Moment hierarchy for the spin-1/2 Heisenberg model on a six-coordinated hexagonal net, J = (0.2, 1)

Spins 1/2 sit on an infinite six-coordinated hexagonal net. Its 3D cell has three sites (A1 to A3), and A1(1,1,0) is A1 shifted by (1,1,0) cells. Each cell's nine bonds form two symmetry classes:
class 1, J₁ = 0.2: A1–A1(1,1,0), A2–A2(0,1,0), A3–A3(1,0,0) (making chains)
class 2, J₂ = 1: A1–A2, A1–A2(1,0,0), A1–A3(0,0,−1), A1–A3(0,−1,−1), A2–A3, A2–A3(−1,−1,0) (making a connected net)
H = Σ J Sᵢ·Sⱼ counts each bond once, with ħ = 1. Bound the ground-state energy per site, e.

Bounds and proved ranges are rounded outwards (lower ends down, upper ends up), and a tiny safety margin can shift even round values. Gaps and percentages come from the printed numbers.

Let c₁, c₂ be the means of ⟨S·S⟩ over each class. Then e = 0.2 c₁ + 2c₂. Squares give a first bound. Their four-spin terms cancel by S×S = iS, and an unbonded pair is given its extreme S·S.
Let S be A1's spin, and L₁ the sum over A1(1,1,0), A1(−1,−1,0) and L₂ the sum over A2, A2(1,0,0), A3(0,0,−1), A3(0,−1,−1). For U = −3.12 S − 0.09 L₁ − 0.5 L₂ + iS×(0.17 L₁ + L₂) and V = 1.56 + S·(0.17 L₁ + L₂),
  0 ≤ U†·U + V² = 9.7344 + 2.0933 S·L₁ + 10.48 S·L₂ + 0.029775 L₁² + 0.345 L₁·L₂ + L₂².
On average S·L₁ = 2c₁, S·L₂ = 4c₂, L₁² ≤ 2, L₁·L₂ ≤ 2 and L₂² ≤ 6, so 4.1866 c₁ + 41.92 c₂ ≥ −16.48395.
Multiplying by 0.04771 gives e ≥ −0.78645 + R, with the remainder R = 0.00026 c₁ − 0.000004 c₂ (rounded away from zero). Since c₁ ≥ −3/4 and c₂ ≤ 1/4, R ≥ −0.0002. So e ≥ −0.7867.

Any state bounds e from above. These repeat a unit along the given cell vectors, perhaps with commuting or disjoint gates on top, so that interval arithmetic can evaluate them on the infinite lattice.
optimized unit | repeated by | e ≤
six unentangled spins | (1,0,0) (0,1,0) (0,0,2) | −0.45 + 10⁻⁶
six spins with 18 commuting gates exp(−iθSᶻSᶻ), one a bond, in local axes | (1,0,0) (0,1,0) (0,0,2) | −0.6031
one 12-site cluster | (1,2,0) (1,0,0) (0,0,2) | −0.5485
one 12-site cluster joined by three 4-site gates | (1,2,0) (1,0,0) (0,0,2) | −0.6050

The matrix ⟨P†Q⟩ over any list of operators is positive semidefinite in every state. A ground state averaged over symmetries keeps its energy, so entries can be equated under translations and 12 point operations, and many vanish or coincide by spin symmetries and time reversal. Optimizing over the remaining entries, or moments, is a semidefinite program, whose dual certificate is verified in interval arithmetic. The list is centred on A1, with 1 included, and reach is the sum of an operator's sites' distances from the centre, in bonds. For example, with A1, A1(1,1,0), A2 as sites 0 to 2, the matrix's real part, summed over components, includes
P \ Q | S₀ | S₁ | S₂ | iS₀×S₁ | iS₀×S₂
S₀ | 3/4 | c₁ | c₂ | −c₁ | −c₂
S₁ | c₁ | 3/4 | ⟨S₁·S₂⟩ | c₁ | 0
S₂ | c₂ | ⟨S₁·S₂⟩ | 3/4 | 0 | c₂
iS₀×S₁ | −c₁ | c₁ | 0 | 3/8 − (1/2)c₁ | (1/2)⟨S₁·S₂⟩
iS₀×S₂ | −c₂ | 0 | c₂ | (1/2)⟨S₁·S₂⟩ | 3/8 − (1/2)c₂

rung | operators added (how many) | moments | e ≥ | relative gap to −0.6050 | uncertified c₁, c₂ | seconds
1 | Sᵢ to reach 1 (7) | 8 | −1.6501 | 173% | −0.75, −0.75 | <0.1
2 | Sᵢ to reach 2 (33) | 41 | −1.3501 | 123% | 0.75, −0.75 | <0.1
3 | Sᵢ·Sⱼ on bonds to reach 3 (36) | 127 | −0.8364 | 38% | 0.22, −0.44 | <0.1
4 | Sᵢ×Sⱼ on bonds to reach 4 (58) | 398 | −0.6757 | 12% | 0.12, −0.35 | 0.2
5 | rank-2 SᵢSⱼ on bonds to reach 3 (36) | 398 | −0.6757 | 12% | 0.12, −0.35 | 0.3
6 | products of spins two steps apart to reach 2 (123) | 1299 | −0.6652 | 10% | 0.10, −0.34 | 2
7 | three-spin products to reach 3 (180) | 1299 | −0.6546 | 8.2% | 0.12, −0.34 | 4
8 | Sᵢ to reach 3 (95); Sᵢ·Sⱼ on bonds to reach 4 (58); Sᵢ×Sⱼ on bonds to reach 5 (140); rank-2 SᵢSⱼ on bonds to reach 4 (58); three-spin products to reach 4 (196) | 4424 | −0.6486 | 7.2% | 0.11, −0.34 | 57
Rank 2 is the symmetric traceless part of the tensor product, and pairs two steps apart get all three products. Three-spin products live on connected triples, as Sᵢ(Sⱼ·Sₖ) and Sᵢ·(Sⱼ×Sₖ). The levels of a four-arm star require 4c₂ ≥ −1.5, but rungs 1, 2 and 3 have −3.00, −3.00 and −1.76. Rung 4 has −1.40.

Starting from rung 7's −0.6546, each group of operators is either dropped or extended by one shell, and the extensions' gains were used to choose rung 8:
operators | e ≥ if dropped | next reach (how many) | moments | e ≥ if extended
Sᵢ | −0.6604 | 3 (95) | 2395 | −0.6521
Sᵢ·Sⱼ on bonds | −0.6546 | 4 (58) | 1445 | −0.6545
Sᵢ×Sⱼ on bonds | −0.6642 | 5 (140) | 2747 | −0.6506
rank-2 SᵢSⱼ on bonds | −0.6546 | 4 (58) | 1445 | −0.6546
products of spins two steps apart | −0.6573 | 3 (255) | 2538 | −0.6518
three-spin products | −0.6652 | 4 (196) | 1710 | −0.6546
Dropping three-spin products costs most, 0.0106 or 21% of that rung's gap. Of the extensions that were run, that of Sᵢ×Sⱼ on bonds gains most, 0.004 or 8.1% of that rung's gap. Adding Sᵢ·Sⱼ on bonds gained 0.5137 at first, but none of that is lost by dropping them now.

Rung 8 raises the −0.7867 worked out above to −0.6486, with a separate certificate that isn't printed. So −0.6486 ≤ e ≤ −0.6050, which is 0.1550 to 0.1986 below the unentangled state's −0.45. Diagonalizing 18 sites with periods (2,0,−1) (1,2,0) (1,0,1) gives an uncertified −0.5502, which the upper bound rules out for the infinite lattice. Minimizing and maximizing a mean under rung 7 and e ≤ −0.6050 bounds it too.
symmetry-averaged mean | rung 8, uncertified | best trial state | proved range
c₁ | 0.112 | 0.162 | −0.144 to 0.233
c₂ | −0.336 | −0.319 | −0.343 to −0.288
S·S on A1–A1(1,0,0) (2 steps) | 0.164 | not run | 0.006 to 0.241
S·S on A1–A2(0,−1,0) (2 steps) | −0.135 | not run | −0.275 to 0.065
S·S on A1–A2(−1,0,0) (3 steps) | −0.157 | not run | −0.362 to 0.191
S·S on A1–A1(1,−1,0) (3 steps) | 0.116 | not run | ≥ −0.275
S·S on A1–A1(2,0,0) (4 steps) | 0.158 | not run | not run

At other values of J₁, rung 7 and a state with commuting gates, its repeating unit and angles chosen afresh for each row, give these bounds, beside the rung's uncertified means:
J₁ | e ≥ | e ≤ | relative gap | c₁ | c₂ | S·S on A1–A1(1,0,0)
−0.4 | −0.7600 | −0.7172 | 6.0% | 0.20 | −0.34 | 0.22
−0.2 | −0.7205 | −0.6775 | 6.3% | 0.19 | −0.34 | 0.21
0 | −0.6841 | −0.6394 | 7.0% | 0.17 | −0.34 | 0.20
0.4 | −0.6422 | −0.5689 | 13% | −0.01 | −0.32 | 0.12
0.6 | −0.6642 | −0.5080 | 31% | −0.19 | −0.27 | 0.05
1 | −0.7724 | −0.6314 | 22% | −0.32 | −0.22 | 0.01